21 free fermions in a floor plan of nine rectangles

A B · · ·
C D · · ·
E F G H I

The lettered columns are 3, 1, 1, 2 and 1 wide, and the rows, from the top, 1, 2 and 1 high. Spinless fermions fill the lowest 21 levels λₙ of the continuum −∇² in their union, which has hard walls. Bound each level and the total energy. Is Weyl's two-term formula a bound?

Bounds are rounded outwards (lower ones down, upper ones up). Gaps and percentages come from the printed numbers.

With area 20, the Li–Yau bound on the sum is 2π×21²/20 ≥ 138.5. Cutting the region into rectangles, and freeing each side that isn't entirely wall, lowers every level. A rectangle's levels are π² times the sum of (half-waves/length)² along x and y:

piece | size | hard on | levels/π²
ABCDEF | 4×4 | left, bottom, top | (1/8)² + (1/4)² = 5/64; (3/8)² + (1/4)² = 13/64; (1/8)² + (1/2)² = 17/64; (3/8)² + (1/2)² = 25/64; (5/8)² + (1/4)² = 29/64; (1/8)² + (3/4)² = 37/64; (5/8)² + (1/2)² = 41/64; (3/8)² + (3/4)² = 45/64; (7/8)² + (1/4)² = 53/64; (5/8)² + (3/4)² = 61/64; (1/8)² + 1 = 65/64; (7/8)² + (1/2)² = 65/64; (3/8)² + 1 = 73/64; (7/8)² + (3/4)² = 85/64; (9/8)² + (1/4)² = 85/64; (5/8)² + 1 = 89/64; (9/8)² + (1/2)² = 97/64; (1/8)² + (5/4)² = 101/64; too high: (3/8)² + (5/4)² = 109/64
GHI | 4×1 | right, bottom, top | (1/8)² + 1 = 65/64; (3/8)² + 1 = 73/64; (5/8)² + 1 = 89/64; too high: (7/8)² + 1 = 113/64

Hard partitions raise every level:

piece | size | levels/π²
ABCDEF | 4×4 | (1/4)² + (1/4)² = 1/8; (1/4)² + (1/2)² = 5/16; (1/2)² + (1/4)² = 5/16; (1/2)² + (1/2)² = 1/2; (1/4)² + (3/4)² = 5/8; (3/4)² + (1/4)² = 5/8; (1/2)² + (3/4)² = 13/16; (3/4)² + (1/2)² = 13/16; (1/4)² + 1 = 17/16; 1 + (1/4)² = 17/16; (3/4)² + (3/4)² = 9/8; (1/2)² + 1 = 5/4; 1 + (1/2)² = 5/4; (3/4)² + 1 = 25/16; 1 + (3/4)² = 25/16; (1/4)² + (5/4)² = 13/8; (5/4)² + (1/4)² = 13/8; (1/2)² + (5/4)² = 29/16; (5/4)² + (1/2)² = 29/16; too high: 1 + 1 = 2
GHI | 4×1 | (1/4)² + 1 = 17/16; (1/2)² + 1 = 5/4; (3/4)² + 1 = 25/16; too high: 1 + 1 = 2

Crouzeix–Raviart levels μₙ on triangles of diameter at most h give 1/λₙ ≤ 1/μₙ + (0.1893h)² (Liu). This proves λ₂₄ ≥ 19.4, which lets the Lehmann–Goerisch method turn 23 piecewise polynomial Ritz functions into lower bounds. Level by level, there are four lower bounds and two upper ones:

n | ≥ cut | ≥ enclosing 8×4 box | ≥ Liu | ≥ Lehmann | ≤ Ritz | ≤ partitioned
1 | 0.77 | 0.77 | 1.22 | 1.22970 | 1.22971 | 1.24
2 | 2.00 | 1.23 | 3.04 | 3.05242 | 3.05243 | 3.09
3 | 2.62 | 2.00 | 3.07 | 3.08422 | 3.08423 | 3.09
4 | 3.85 | 2.62 | 4.84 | 4.86998 | 4.86999 | 4.94
5 | 4.47 | 3.08 | 6.04 | 6.09021 | 6.09023 | 6.17
6 | 5.70 | 3.08 | 6.13 | 6.16811 | 6.16812 | 6.17
7 | 6.32 | 3.85 | 7.64 | 7.71450 | 7.71452 | 8.02
8 | 6.93 | 4.47 | 7.95 | 8.01842 | 8.01844 | 8.02
9 | 8.17 | 4.93 | 9.83 | 9.95739 | 9.95744 | 10.49
10 | 9.40 | 5.70 | 10.36 | 10.48066 | 10.48069 | 10.49
11 | 10.02 | 6.16 | 10.37 | 10.48643 | 10.48648 | 10.49
12 | 10.02 | 6.16 | 10.70 | 10.81971 | 10.81974 | 11.11
13 | 10.02 | 6.32 | 11.49 | 11.63364 | 11.63371 | 12.34
14 | 11.25 | 6.93 | 12.17 | 12.32270 | 12.32280 | 12.34
15 | 11.25 | 8.01 | 12.19 | 12.33692 | 12.33706 | 12.34
16 | 13.10 | 8.01 | 13.68 | 13.87696 | 13.87717 | 15.43
17 | 13.10 | 8.17 | 15.18 | 15.41076 | 15.41105 | 15.43
18 | 13.72 | 9.40 | 15.20 | 15.42093 | 15.42135 | 15.43
19 | 13.72 | 10.02 | 15.71 | 15.96850 | 15.96902 | 16.04
20 | 14.95 | 10.02 | 15.77 | 16.03238 | 16.03304 | 16.04
21 | 15.57 | 10.48 | 16.85 | 17.14233 | 17.14418 | 17.89

Below, bracketing sums the cut and partitioned columns, and the finer Liu row and the last row sum theirs. The other rows are separate runs. Rows with a polynomial degree use Lehmann–Goerisch and Ritz, on meshes that are plain or graded towards the re-entrant corners. Liu's totals are compared with the last upper bound.

method | size | total ≥ | total ≤ | gap/upper | time
bracketing | 2 and 2 pieces | 186 | 217 | 14% | –
Liu, h = 0.56 | 502 edges | 177.6 | – | 16% | 70 ms
Liu, h = 0.14 | 8344 edges | 209.4 | – | 1.3% | 1.3 s
degree 2 | 151 functions | no bound, as Ritz value 23 is 20.21 | 223.2 | – | 10 ms
degree 3 | 358 functions | 208.0 | 212.9 | 2.3% | 50 ms
degree 3, graded | 460 functions | 209.0 | 212.8 | 1.8% | 40 ms
degree 5, graded | 1616 functions | 212.1168 | 212.1214 | 0.0022% | 0.1 s

With perimeter 24, Weyl's (20λ − 24√λ)/(4π) = n − 1/2 gives 2.02, 3.03, 3.96, 4.84, 5.69, 6.52, 7.33, 8.14, 8.93, 9.71, 10.5, 11.3, 12.0, 12.8, 13.5, 14.3, 15.0, 15.8, 16.5, 17.2, 18.0. It is over 0.6% too high for n = 1, 3, 6, 8, 12, 13, 14, 15, 16, 18, 19, 20 and 21 and over 0.6% too low for n = 2, 4, 5, 7, 9, 10 and 17, so it bounds the levels from neither side. Its total is 217.